Levels of the one-dimensional well (2 + x)²e^(−x²), from integrals of the potential

On the whole line, H = −d²/dx² − g v(x), with v = (2 + x)²e^(−x²). Write its levels as −κ², with κ₁ > κ₂ > …. Bound κ₁ for g = 0.08, 0.25, 0.63, 1.2, 2 and 6, using only integrals of v and its derivatives. Relative errors are in brackets.

Bounds are rounded outwards (lower ones down, upper ones up). Percentages come from the printed numbers.

The Faddeev–Zakharov trace identities say that Σκ = I₁ + m₀, Σκ³ = I₃ − 3m₂, Σκ⁵ = I₅ + 5m₄ and Σκ⁷ = I₇ − 7m₆. The I are the Korteweg–de Vries integrals below, and mₙ = −∫₀^∞ kⁿ ln|t(k)| dk/π, where t is the transmission amplitude. Since |t| ≤ 1, the mₙ are moments of a positive measure, and dropping them gives bounds that alternate in direction.

Here v′ = (4 − 6x − 8x² − 2x³)e^(−x²) and v″ = (−6 − 24x + 6x² + 16x³ + 4x⁴)e^(−x²). Over the whole line, and enclosed in interval arithmetic,
∫v = 9√π/2 ≈ 7.976042
∫v² = 355√2 √π/32 ≈ 27.80791
∫v³ = 7853√3 √π/216 ≈ 111.6137
∫v⁴ = 2194665√π/8192 ≈ 474.8465
∫v′² = 423√2 √π/32 ≈ 33.13449
∫vv′² = 9299√3 √π/324 ≈ 88.11032
∫v″² = 1497√2 √π/32 ≈ 117.2632

I₁ = (1/4)∫gv ≈ 1.994011g
I₃ = (3/16)∫g²v² ≈ 5.213983g²
I₅ = (5/32)∫(g³v³ − g²v′²/2) ≈ 17.43964g³ − 2.588632g²
I₇ = (35/256)∫(g⁴v⁴ − 2g³vv′² + g²v″²/5) ≈ 64.92042g⁴ − 24.09267g³ + 3.206416g²

For g ≤ 0.63 there is exactly one level: I₁ > 0 requires one, a wall at x = 0.45 removes at most one, and a validated node count finds none on either side of it. So κ₁ lies above I₁ and I₅^(1/5) (if I₅ > 0), and below I₃^(1/3) and I₇^(1/7). Cauchy–Schwarz does better: m₂² ≤ m₀m₄ raises the lower bound, and m₄² ≤ m₂m₆ lowers the upper one. Errors are measured from the middle of the node count's interval.
- g = 0.08: the four integrals are about 0.159521, 0.0333695, −0.00763815 and 0.0108448. So κ₁ is above 0.159 (40%), and below 0.322 (21%) and 0.524 (97%). Cauchy–Schwarz leaves 0.203 (24%) to 0.296 (11%), and node counting gives 0.2665 < κ₁ < 0.2666.
- g = 0.25: the four integrals are about 0.498503, 0.325874, 0.110705 and 0.0775484. So κ₁ is above 0.498 (25%) and 0.643 (3.3%), and below 0.689 (3.6%) and 0.695 (4.5%). Cauchy–Schwarz leaves 0.653 (1.8%) to 0.6692 (0.63%), and node counting gives 0.66498 < κ₁ < 0.66499.
- g = 0.63: the four integrals are about 1.25623, 2.06943, 3.33330 and 5.47522. So κ₁ is above 1.256 (1.4%) and 1.2722 (0.090%), and below 1.27434 (0.078%) and 1.2750 (0.13%). Cauchy–Schwarz leaves 1.27247 (0.068%) to 1.273429 (0.0070%), and node counting gives 1.273340 < κ₁ < 1.273341.

With any number of levels, κ₁³ ≤ I₃, κ₁⁷ ≤ I₇ and κ₁² ≥ I₅/I₃. If κ₁³ has to exceed I₃/2, then κ₁⁵ + (I₃ − κ₁³)^(5/3) ≥ I₅ is stronger.
- g = 1.2: the four integrals are about 2.39281, 7.50814, 26.4081 and 97.6041. So κ₁ is below 1.959 (1.8%) and 1.92403 (0.028%), and above 1.875 (2.5%) and 1.9212 (0.12%). As I₁ exceeds the best upper bound, there are at least two levels. Node counting gives 1.923482 < κ₁ < 1.923483, and numerically κ ≈ 1.923 and 0.6847, whose cubes make up 99% of I₃.
- g = 2: the four integrals are about 3.98802, 20.8559, 129.163 and 858.811. So κ₁ is below 2.76 (5.4%) and 2.6250 (0.20%), and above 2.48 (5.3%) and 2.61944 (0.014%). As I₁ exceeds the best upper bound, there are at least two levels. Node counting gives 2.619804 < κ₁ < 2.619805, and numerically κ ≈ 2.6198 and 1.4205, whose cubes make up 99.96% of I₃.
- g = 6: the four integrals are about 11.9641, 187.703, 3673.77 and 79048.3. So κ₁ is below 5.73 (17%) and 5.01 (2.2%), and above 4.42 (9.8%). As I₁ exceeds twice the best upper bound, there are at least three levels. Node counting gives 4.900 < κ₁ < 4.901, and numerically κ ≈ 4.9007, 3.7552, 2.5066 and 1.0593, whose cubes make up 99.9% of I₃.